Metropolis dynamics of an Ising chain with second-neighbour coupling

Each site of an infinite chain has a spin + or −. A configuration's weight has a factor 1/2 for each pair of equal neighbours, 2 for each equal pair at distance 2 and 2 for each + spin. Each site flips at the rate min(1, new weight/old weight). Bound the generator's gap Δ in equilibrium.

All bounds are rounded outwards (lower ones down, upper ones up). The percentage width comes from the printed bounds, as does the percentage after “at least”, which is rounded down.

Minus the generator is H = Σhᵢ, where hᵢ flips site i (the dot), and is a projector times the sum g of its two rates:
context | + → − | − → + | g
++·++ ++·−− +−·+− −+·−+ −−·++ −−·−− | 1/2 | 1 | 3/2
++·+− −+·++ −+·−− −−·+− | 1 | 1/2 | 3/2
++·−+ +−·++ +−·−− −−·−+ | 1/8 | 1 | 9/8
+−·−+ | 1/32 | 1 | 33/32
−+·+− | 1 | 1/8 | 9/8

Path coupling gives Δ ≥ κ if a one-site difference between two copies always heals faster, by κ, than it spreads. It spreads to a neighbour at the difference of that neighbour's two flip rates. The worst contexts, one for each net rate:
context | healing rate | spreading rates at offsets −2,−1,1,2 | net
−−−+·+−−− | 9/8 | 1/2, 3/8, 3/8, 1/2 | −5/8
+++−·−+++ | 33/32 | 3/8, 1/2, 1/2, 3/8 | −23/32
++++·−+−− | 9/8 | 1/2, 1/2, 1/2, 3/8 | −3/4
+++−·−++− | 33/32 | 3/8, 1/2, 1/2, 1/2 | −27/32
−++−·−++− | 33/32 | 1/2, 1/2, 1/2, 1/2 | −31/32
So it fails.

On 2 free sites (in parentheses) between fixed ones, the slowest blocks of H are
++(++,+−,−+,−−)−+ (and 1 more with this spectrum): [[36,−4,−32,0], [−32,48,0,−16], [−16,0,17,−1], [0,−32,−32,64]]/32, characteristic polynomial x(512x³ − 2640x² + 4218x − 2091), eigenvalues 0, 1.00, 1.59, 2.57
+−(++,+−,−+,−−)+− (and 1 more with this spectrum): [[36,−32,−4,0], [−4,5,0,−1], [−32,0,64,−32], [0,−32,−16,48]]/32, characteristic polynomial x(512x³ − 2448x² + 3522x − 1575), eigenvalues 0, 0.948, 1.26, 2.57
−+(++,+−,−+,−−)+− (and 1 more with this spectrum): [[4,−2,−2,0], [−1,2,0,−1], [−1,0,2,−1], [0,−2,−2,4]]/2, eigenvalues 0, 1, 2, 3
−+(++,+−,−+,−−)−− (and 1 more with this spectrum): [[12,−4,−8,0], [−8,16,0,−8], [−1,0,2,−1], [0,−4,−8,12]]/8, characteristic polynomial x(2x − 3)(8x² − 30x + 21), eigenvalues 0, (15 − √57)/8, 3/2, (15 + √57)/8

On 3 free sites, the slowest blocks of H are
++(+++,++−,+−+,+−−,−++,−+−,−−+,−−−)−− (and 3 more with this spectrum): [[16,−4,−8,0,−4,0,0,0], [−8,20,0,−4,0,−8,0,0], [−4,0,6,−1,0,0,−1,0], [0,−8,−8,20,0,0,0,−4], [−8,0,0,0,20,−8,−4,0], [0,−4,0,0,−4,9,0,−1], [0,0,−8,0,−8,0,20,−4], [0,0,0,−8,0,−8,−8,24]]/8, characteristic polynomial x(4x² − 20x + 23)(128x⁵ − 1520x⁴ + 6716x³ − 13620x² + 12427x − 3870), eigenvalues 0, 0.627, (5 − √2)/2, 1.80, 1.92, …
−−(+++,++−,+−+,+−−,−++,−+−,−−+,−−−)−−: [[16,−4,−8,0,−4,0,0,0], [−8,24,0,−8,0,−8,0,0], [−1,0,3,−1,0,0,−1,0], [0,−4,−8,16,0,0,0,−4], [−8,0,0,0,24,−8,−8,0], [0,−4,0,0,−4,12,0,−4], [0,0,−8,0,−4,0,16,−4], [0,0,0,−8,0,−8,−8,24]]/8, characteristic polynomial x(2x² − 10x + 11)²(16x³ − 110x² + 193x − 81), eigenvalues 0, 0.617, (5 − √3)/2 (×2), 1.87, (5 + √3)/2 (×2), …

The transfer matrix on ++, +−, −+, −− is [[4,2,0,0], [0,0,8,1], [2,4,0,0], [0,0,4,2]]/2. From x⁴ − 3x³ − 6x² + 18x − 9 = 0 its top eigenvalue is 3.445, with left vector (1, 1.129, 1.445, 0.2309) and right (1, 1.445, 1.129, 0.9236). Unrounded, these give P(+++) = 0.1297, P(++−) = 0.0937, P(+−+) = 0.3307, P(+−−) = 0.0338, P(−++) = 0.0937, P(−+−) = 0.2708, P(−−+) = 0.0338, P(−−−) = 0.0138.

Upper bounds. A test function Σₓe^(ikx)uₓ gives Δ ≤ f/S, its Dirichlet form over its variance, per site. Below, [w] is 1 where the string w occurs and 0 elsewhere. For u = spin at k = π, f sums probability × rate × |change|² over one direction of each move that contributes: ++(−→+)++ 0.0219 × 1 × 4; ++(−→+)+− 0.0632 × 1/2 × 4; ++(−→+)− 0.00869 × 1 × 4; −+(−→+)++ 0.0632 × 1/2 × 4; −+(−→+)+− 0.183 × 1/8 × 4; −+(−→+)−+ 0.0178 × 1 × 4; −+(−→+)−− 0.00729 × 1/2 × 4; −(−→+)− 0.0138 × 1 × 4; +−(−→+)+ 0.0240 × 1 × 4; −−(−→+)++ 0.00252 × 1 × 4; −−(−→+)+− 0.00729 × 1/2 × 4. S is the Fourier sum of the covariances at all distances, and both come from unrounded values. The best few distinct bounds from each length of string, with k the best multiple of π/2 or π/3 for each u:
u | mean | covariance at distance 0, 1, … | k | S | f | Δ ≤
spin | 0.176 | 0.969, −0.489, 0.459 | π | 5.37 | 0.728 | 0.136
[++] | 0.223 | 0.173, 0.0798, 0.0254 | 0 | 0.429 | 0.492 | 1.15
[+−] | 0.364 | 0.232, −0.133, 0.113 | π | 1.36 | 0.242 | 0.178
[+−+] | 0.331 | 0.221, −0.109, 0.114 | π | 1.29 | 0.189 | 0.147
[−+−] | 0.271 | 0.197, −0.0733, 0.109 | π | 1.087 | 0.2112 | 0.195
[+−+−] | 0.246 | 0.185, −0.0604, 0.105, −0.0604 | π | 1.03 | 0.234 | 0.228
Optimizing u on 3, 4, 5, 7, 9 sites (4, 8, 16, 64, 256 parameters, 0.7 s) gives Δ ≤ 0.1352, 0.1352, 0.1344, 0.1343, 0.1343 at k = π.

Lower bounds. Let εₘ be the least nonzero level of m consecutive terms with the worst fixed boundary. Terms more than 2 apart commute, so their products are ≥ 0, and ‖h‖ ≤ 3/2. Squaring the block and adding its translates, as Knabe did, then gives Δ ≥ (mεₘ − 2² × 3/2)/(m − 2), which no length below makes positive. More flexibly, a semidefinite program makes Σᵢⱼhᵢhⱼ/(m − |i − j|) − γΣhᵢ/m + Y⊗1 − 1⊗Y ≥ 0 on the block, where Y acts on the excited states of m − 1 terms, within each class of strings that they connect. Over all translates Y cancels and only distant products are missing, so H² ≥ γH and Δ ≥ γ.
m | largest matrix | εₘ ≥ | that boundary | unknowns in Y | γ | seconds
3 | 8 | 0.6174 | −−…−− | 96 | 0.0457 | 0.09
4 | 16 | 0.4223 | −−…−− | 448 | 0.115 | 0.2
5 | 32 | 0.3635 | −−…−− | 1920 | 0.117 | 3
6 | 64 | 0.2976 | −−…−− | 7936 | 0.1292 | 57
7 | 128 | 0.2739 | −−…−− | – | not run | 0.1
8 | 256 | 0.2434 | −−…−− | – | not run | 0.5

What mattered at m = 5. Each version of that inequality is limited by a worst block state (uncertified), whose products at distance 0, 1, … add up to about the best γ, in units of its energy. With Y = 0 it has 14, 19, 34, 19, 14% of its energy on successive terms (averaged over degenerate states), whereas Y forces equal shares.
version | % of its energy in the leading contexts | products by distance | γ
Y = 0 | ++·+−: 16, −+·++: 16, ++·++: 14, +−·+−: 6, the rest: 48 | 1.412, −0.701, −0.783, 0.005, 0.002 | none
no products beyond distance 2 | ++·+−: 18, −+·++: 18, ++·++: 14, +−·+−: 13, the rest: 37 | 1.421, −0.647, −0.660 | 0.114
full | ++·+−: 18, −+·++: 18, +−·+−: 14, −+·−+: 14, the rest: 36 | 1.427, −0.655, −0.656, 0.0002, 0.0002 | 0.117

So 0.1292 ≤ Δ ≤ 0.1343, a width of 3.8% of the upper bound. The level ε₈ exceeds Δ by at least 81%.